A stack of four layers of electrons

Fermions with the Coulomb interaction fill parallel planes, each with density 1/(πr_s²) and a neutralizing background in that plane, with no tunnelling. In Hartree units, we bound the ground-state energy per particle, ε, for d = 10, 20 and 50.

Layer | Height z | Charge | r_s | Flavours | Principal masses
1 | 0 | −1 | 15 | 6 | 1, 4
2 | d | −1 | 30 | 4 | 2, 18
3 | 2d | −1 | 15 | 2 | 2, 4
4 | 3d | −1 | 30 | 4 | 1, 4

Bounds on ε are rounded outwards (lower ones down, upper ones up). Gaps and the trial's gain come from the printed numbers.

A layer with ν flavours has kinetic energy at least t = 1/(ν m r_s²), and its Fermi sea has the exchange energy −8/(3π√ν r_s), with m the masses' geometric mean and exchange reduced by the ellipse. From above, each layer is independently a sea, a polarized sea or a crystal (a polarized determinant of Gaussians on a triangular lattice). Let x be its share of the particles.

Layer | Share x | t | Exchange | Best state | Kinetic | Potential
1 | 4/10 | 0.000370 | −0.0224 | crystal | 0.00657 | −0.06753
2 | 1/10 | 0.0000463 | −0.0131 | crystal | 0.00139 | −0.03532
3 | 4/10 | 0.000786 | −0.0397 | crystal | 0.00546 | −0.06939
4 | 1/10 | 0.000139 | −0.0137 | crystal | 0.00228 | −0.03470
So Σxt = 0.00048 and ε ≤ −0.0565.

From below (Onsager, Lieb–Narnhofer), smear each charge of layer i, and its background, over a ball of radius Rᵢ, and let zᵢⱼ be the layers' distances. By Newton's theorem that can only lower repulsion. The smeared energy is positive, once the self-energies 3x/(5R) are added. A sheet's potential is −2πn|z|, so unsmearing the backgrounds costs xᵢ⟨|zᵢⱼ + h − h′| − zᵢⱼ⟩/r_s,j² for each ordered pair of layers, h and h′ being heights in their balls. Within a layer that's 18xR/(35r_s²). For hollow shells 3/5 and 18/35 become 1/2 and 2/3.

d = 10 | 1 | 2 | 3 | 4
R | 14.8 | 13.9 | 14 | 16.8
R/r_s | 0.99 | 0.46 | 0.93 | 0.56
self-energy | 0.01622 | 0.00432 | 0.01714 | 0.00357
own background | 0.01353 | 0.00079 | 0.01280 | 0.00096
The overlap 3–4 (14 + 16.8 > 10) costs 0.00138, 1–2 (14.8 + 13.9 > 10) costs 0.00109, 2–3 (13.9 + 14 > 10) costs 0.00099, 1–3 (14.8 + 14 > 20) costs 0.00013 and 2–4 (13.9 + 16.8 > 20) costs 0.00002. The remaining overlap 1–4 costs less than 0.00001. So ε ≥ 0.00048 − 0.04125 − 0.02808 − 0.00362, which certifies −0.0725.

d = 20 | 1 | 2 | 3 | 4
R | 15.8 | 20 | 15.4 | 22.5
R/r_s | 1.1 | 0.67 | 1.0 | 0.75
self-energy | 0.01519 | 0.00300 | 0.01558 | 0.00267
own background | 0.01445 | 0.00114 | 0.01408 | 0.00129
The overlap 3–4 (15.4 + 22.5 > 20) costs 0.00035, 1–2 (15.8 + 20 > 20) costs 0.00024 and 2–3 (20 + 15.4 > 20) costs 0.00022. The remaining overlap 2–4 costs less than 0.00001. So ε ≥ 0.00048 − 0.03644 − 0.03096 − 0.00082, which certifies −0.0678.

d = 50 | 1 | 2 | 3 | 4
R | 16.2 | 32.4 | 16.2 | 32.4
R/r_s | 1.1 | 1.1 | 1.1 | 1.1
self-energy | 0.01481 | 0.00185 | 0.01481 | 0.00185
own background | 0.01481 | 0.00185 | 0.01481 | 0.00185
No two layers' balls overlap. So ε ≥ 0.00048 − 0.03332 − 0.03332, which certifies −0.0662.

ε ≥ | d = 10 | d = 20 | d = 50
equal shells | −0.0758 (R = 11.6) | −0.0710 (R = 13.4) | −0.0705 (R = 14.1)
unequal shells | −0.0756 | −0.0704 | −0.0689
unequal balls | −0.0725 | −0.0678 | −0.0662
best gap/0.0570, the trial's gain over Σxt | 28% | 20% | 17%